An organic radical with 7 nuclei, in a field

An electron spin 1/2 has H = 40 Sᶻ + Σ A S·I (model values, MHz) with 1 × ³¹P (I = 1/2, A = 15) and 6 × ¹⁹F (I = 1/2, A = 5). Bound the lowest energy E at M = Sᶻ + Σ Iᶻ = −2 and 0.

Bounds are rounded outwards (lower ones down, upper ones up), and the pieces' minima and the coefficients in Hψ/ψ are rounded down. Gains and percentages come from the printed bounds.

A star of bonds has no sign problem, so by Perron–Frobenius each group's total spin K is maximal in the lowest state, K = (1/2, 3). Give each a piece A S·K + βSᶻ − μm, with m = Sᶻ + Kᶻ. These sum to H − μM if Σβ = 40 + μ, and then E ≥ μM + the sum of their minima. Their lower Breit–Rabi levels are −A/4 − μm − ½√(A²(K+½)² + 2Aβm + β²), or AK/2 ± β/2 − μm in the stretched states m = ±(K+½). With μ = 0, β = (29, 11) gives E ≥ −20.075 − 14.500 = −34.575 at every M.

Barta's bound is E ≥ min Hψ/ψ for any ψ > 0, with the off-diagonal elements made negative. View a group as 2K qubits with n up, and take ψ = Π zⁿ. To the diagonal energy, flip-flops add −Σ|A|z(2K − n)/2 with the electron up, and −Σ|A|n/(2z) with it down.

M = −2. The basis state Sᶻ = −1/2, Kᶻ = (1/2, −2) gives E ≤ −(40 + 15×1/2 − 5×2)/2 = −18.75. With μ = −3 the minima are:
  A = 15, β = 14, at m = 0: −3.75 − ½√(15² + 14²) ≥ −14.010
  A = 5, β = 23, at m = −3/2: −1.25 − 4.5 − ½√(17.5² − 345 + 23²) ≥ −16.821
So E ≥ −14.010 − 16.821 + 6 = −24.831. With z = (2.67, 1.19), Hψ/ψ is at least:
  electron up, Σn = 1: −29.125 + 27.525n₁ + 5.475n₂, least at (0, 1): −23.65
  electron down, Σn = 2: −8.75 − 10.309n₁ − 4.601n₂, least at (1, 1): −23.66
So E ≥ −23.66 by Barta. Diagonalizing 4 states certifies [−21.9340, −21.9339], with ⟨Kᶻ⟩ ≈ (0.36, −1.95).

M = 0. The basis state Sᶻ = −1/2, Kᶻ = (1/2, 0) gives E ≤ −(40 + 15×1/2)/2 = −23.75. With μ = −2 the minima are:
  A = 15, β = 17, at m = 0: −3.75 − ½√(15² + 17²) ≥ −15.086
  A = 5, β = 21, at m = −1/2: −1.25 − 1 − ½√(17.5² − 105 + 21²) ≥ −14.922
So E ≥ −15.086 − 14.922 = −30.008. With z = (3, 3), Hψ/ψ is at least:
  electron up, Σn = 3: −58.75 + 30n₁ + 10n₂, least at (0, 3): −28.75
  electron down, Σn = 4: −8.75 − 10n₁ − 3.334n₂, least at (1, 3): −28.752
So E ≥ −28.752 by Barta. Diagonalizing 4 states certifies [−26.9569, −26.9568], with ⟨Kᶻ⟩ ≈ (0.41, 0.02).

Each bound's distance from the upper end of E's enclosure, relative to that end's gain below the basis state. The last two bounds optimize a log ψ that is quadratic in the n's:
M | gain | pieces | Barta | quadratic, lower | quadratic, upper
−2 | 3.1839 | 91% | 54% | −21.9340 (<0.01%) | −21.9339 (<0.01%)
0 | 3.2068 | 95.1% | 56% | −26.9569 (<0.01%) | −26.9568 (<0.01%)